Ising model on the stuffed honeycomb lattice, with J₁, J₁′, J₂′, W and h

The infinite stuffed honeycomb lattice consists of the integer points (x, y), of type A where x − y is divisible by 3 and B elsewhere, with metric R² = x² + xy + y². Each site has a spin σ = ±1, and H = Σ J σᵢσⱼ + Σ W σᵢσⱼσₖ − Σ h σᵢ, counting each pair once, with couplings labelled by symmetry class. W acts on every image of the equilateral triangle (0,0), (1,0), (0,1) (2 per site).

class | R² | example | pairs per site
1 | 1 | (0,0) to (1,0), A–B | 2
1′ | 1 | (1,0) to (0,1), B–B | 1
2′ | 3 | (0,0) to (1,1), A–A | 1

Bound the ground-state energy per site, E₀, for (J₁, J₁′, J₂′, W, h) = (3, −1, 2, −1, 5), (3, 3, 3, −1, 3) and (12, 9, 11, 4, 21).

With spatial averages M = ⟨σ⟩, C = ⟨σᵢσⱼ⟩ and T = ⟨σᵢσⱼσₖ⟩, the energy per site is E = 2J₁C₁ + J₁′C₁′ + J₂′C₂′ + 2WT − (1/3)hM_A − (2/3)hM_B. An inequality that holds in every state of a small cluster can be averaged over all the cluster's symmetry images. That makes it a linear constraint on these moments in any configuration, periodic or not. Below, a, b, c, … are the values on a cluster's sites, in order, and brackets give the classes of their pairs. Each step adds a constraint that the last optimum violates, and minimizes E again. The steps were picked from a wider search, with the final certificate known.

For (3, −1, 2, −1, 5), E = −(5/3)M_A − (10/3)M_B + 6C₁ − C₁′ + 2C₂′ − 2T. Term by term, E ≥ −16 at the moments (M_A, M_B, C₁, C₁′, C₂′, T) = (1, 1, −1, 1, −1, 1).
On the pair a (0,0), b (1,0) [types AB; in class 1], L₁ = ⟨(1−a)(1−b)⟩ = 1 − M_A − M_B + C₁ ≥ 0. It was −2 at the last optimum; now linear programming gives E ≥ −38/3 at (−1, 1, −1, 1, −1, 1).
On (0,0), (1,1) [types AA; in class 2′], L₂ = ⟨(1+a)(1+b)⟩ = 1 + 2M_A + C₂′ ≥ 0. It was −2; now E ≥ −11 at (0, 0, −1, 1, −1, 1).
On the triangle a (0,0), b (1,0), c (1,1) [types ABA; ab, bc in class 1; ac in 2′], ⟨(a+b+c)²⟩ = 3 + 4C₁ + 2C₂′ ≥ 1, as the sum is odd, so L₃ = 1 + 2C₁ + C₂′ ≥ 0. It was −2; now E ≥ −26/3 at (−1, 1, −1, 1, 1, 1).
On (0,0), (1,0), (0,1) [types ABB; ab, ac in 1; bc in 1′; abc in T], L₄ = ⟨(1−a)(1−b)(1−c)⟩ = 1 − M_A − 2M_B + 2C₁ + C₁′ − T ≥ 0. It was −2; now E ≥ −20/3 at (1, 0, 0, 1, −1, 1).
On the sites of L₂, L₅ = ⟨(1−a)(1−b)⟩ = 1 − 2M_A + C₂′ ≥ 0. It was −2, but (0, 1/2, 0, 1, −1, 1) still reaches −20/3.
On (2,−1), (0,0), (1,1) [types AAA; all pairs in class 2′], (a+b+c)² ≥ 1 gives L₆ = 1 + 3C₂′ ≥ 0. It was −2; now E ≥ −56/9 at (1/3, 0, −1/3, 1, −1/3, 1).
On (0,0), (1,0), (0,1) [types ABB; bc in class 1′; abc in T], ⟨(1+a)(1−b)(1+c) + (1+a)(1+b)(1−c)⟩ = 2 + 2M_A − 2C₁′ − 2T, so L₇ = 1 + M_A − C₁′ − T ≥ 0. It was −2/3; now E ≥ −6 at (1/3, 1/3, −1/3, 1, −1/3, 1/3).
On the centred triangle a (2,−1), b (0,0), c (1,0), d (1,1) [types AABA; ac, bc, cd in 1; ab, ad, bd in 2′], ⟨(a+b+c+d−1)²⟩ = 5 − 6M_A − 2M_B + 6C₁ + 6C₂′ ≥ 1, so L₈ = 2 − 3M_A − M_B + 3C₁ + 3C₂′ ≥ 0. It was −4/3; now E ≥ −52/9 at (−1/3, 1, −1/3, 1, −1/3, −1/3).
The certificate is E + 52/9 = (37/18)L₁ + (1/9)L₂ + (19/18)L₃ + (1/2)L₄ + (3/2)L₇ + (5/18)L₈, in which no term is negative. From above, a search of periodic cells suggests σ = −1 only at (0,0), (2,2), with periods (3,0), (0,3) (9-site √3×√3 cell). Per cell 12 of 18, 0 of 9 and 6 of 9 pairs are antiparallel, which matches the optimum, so E₀ = −52/9.
Relative to the ordering energy (a uniformly random configuration’s energy minus this one’s), 52/9, the gap went 177%, 119%, 90%, 50%, 15%, 15%, 7.7%, 3.8%, 0, and dropping one constraint reopens it to 18% (L₃), 23% (L₄), 7.7% (L₇) or 3.8% (L₈). Dropping just L₁ or L₂ costs nothing. For general couplings the multipliers are (6J₁ − 18J₁′ − 6J₂′ + 42W + 11h)/18 on L₁, (3J₂′ + 6W + 2h − 3J₁)/9 on L₂, (24J₁ − 6J₂′ + 6W − 7h)/18 on L₃, (J₁′ − 2W)/2 on L₄, (−J₁′ − 2W)/2 on L₇ and (6J₂′ + h − 6J₁ − 6W)/18 on L₈. Varying h alone, the proof holds for 9/2 ≤ h ≤ 54/7. Below 9/2 the structure is beaten by σ = +1 on type A and σ = −1 on type B, with moments (1, −1, −1, 1, 1, 1).

For (3, 3, 3, −1, 3), E = −M_A − 2M_B + 6C₁ + 3C₁′ + 3C₂′ − 2T. With L₁ to L₈, E ≥ −19/3 at (1/3, −1, −1/3, −1, −1/3, 1).
On (0,0), (1,0), (0,1) [types ABB; ab, ac in 1; bc in 1′], (a+b+c)² ≥ 1 gives L₉ = 1 + 2C₁ + C₁′ ≥ 0. It was −2/3; now E ≥ −5 at (1/3, −2/3, −2/9, −5/9, −1/3, 1).
On the rhombus a (0,0), b (1,0), c (0,1), d (1,1) [types ABBA; ab, ac, bd, cd in 1; bc in 1′; ad in 2′], ⟨(a+b+c+d+1)²⟩ = 5 + 4M_A + 4M_B + 8C₁ + 2C₁′ + 2C₂′ ≥ 1, so L₁₀ = 2 + 2M_A + 2M_B + 4C₁ + C₁′ + C₂′ ≥ 0. It was −4/9, but (1/3, −2/3, 0, −1, −1/3, 1) still reaches −5.
On (1,0), (0,1) [types BB; in class 1′], L₁₁ = ⟨(1+a)(1+b)⟩ = 1 + 2M_B + C₁′ ≥ 0. It was −4/3; now E ≥ −13/3 at (5/24, −7/16, −13/48, −1/8, −1/3, 1).
The certificate is E + 13/3 = 2L₄ + (5/6)L₆ + (1/2)L₁₀ + (1/2)L₁₁. Take σ = +1 only at (0,0), (1,0), (2,1), (0,2), with periods (3,0), (0,3) (9-site √3×√3 cell). Per cell 9 of 18, 9 of 9 and 6 of 9 pairs are antiparallel, and the moments are (−1/3, 0, 0, −1, −1/3, 1/3), so E₀ = −13/3.
Relative to the ordering energy, 13/3, the gap went 46%, 15%, 15%, 0, and dropping one constraint reopens it to 85% (L₄), 29% (L₆), 15% (L₁₀) or 15% (L₁₁). The simpler choice of σ = +1 on type A and σ = −1 on type B has moments (1, −1, −1, 1, 1, 1), so the certificate's nonzero term is L₆ = 4, and it lies (5/6)·4 = 10/3 above the lower bound.

For (12, 9, 11, 4, 21), E = −7M_A − 14M_B + 24C₁ + 9C₁′ + 11C₂′ + 8T. With L₁ to L₁₁, E ≥ −89/3 at (−1/5, 3/5, −1/3, −1/3, −1/3, −1).
On the sites of L₁₁, L₁₂ = ⟨(1−a)(1−b)⟩ = 1 − 2M_B + C₁′ ≥ 0. It was −8/15; now E ≥ −27 at (0, 1/2, −1/2, 0, 0, −1).
On the sites of L₁₀, ⟨(a+b+c+d−1)²⟩ = 5 − 4M_A − 4M_B + 8C₁ + 2C₁′ + 2C₂′ ≥ 1, so L₁₃ = 2 − 2M_A − 2M_B + 4C₁ + C₁′ + C₂′ ≥ 0. It was −1; now E ≥ −25 at (−1/3, 1/3, −1/3, −1/3, −1/3, −1).
On the rhombus a (0,0), b (1,0), c (0,1), d (1,1) [types ABBA], add these lines, whose means follow the arrows:
  ad → C₂′
  abc + bcd → 2T
Over 2⁴ states the least sum is −1, so L₁₄ = 1 + C₂′ + 2T ≥ 0. It was −4/3; now E ≥ −59/3 at (−1/3, 1/3, −1/3, −1/3, −1/3, −1/3).
On a (2,−1), b (0,0), c (1,0), d (0,1), e (1,1) [types AABBA], add:
  2a + b + e → 4M_A
  2c → 2M_B
  2ac + bc + bd + ce + de → 6C₁
  2(ab + ae + be) → 6C₂′
  bcd + cde → 2T
Over 2⁵ states the least sum is −4, so L₁₅ = 2 + 2M_A + M_B + 3C₁ + 3C₂′ + T ≥ 0. It was −2/3; now E ≥ −19 at (−1/9, 2/9, −2/9, −5/9, −1/3, −1/3).
The certificate is E + 19 = (3/2)L₉ + 3L₁₂ + (9/2)L₁₃ + (7/2)L₁₄ + L₁₅. Take σ = −1 on type A and σ = +1 on type B. Per cell 6 of 6, 0 of 3 and 0 of 3 pairs are antiparallel, and the moments are (−1, 1, −1, 1, 1, −1), so E₀ = −19.
Relative to the ordering energy, 19, the gap went 56%, 42%, 32%, 3.5%, 0, and dropping one constraint reopens it to 2.1% (L₉), 3.2% (L₁₃), 25% (L₁₄) or 3.5% (L₁₅). Dropping just L₁₂ costs nothing.

The searches whose results were kept took 0.6 s.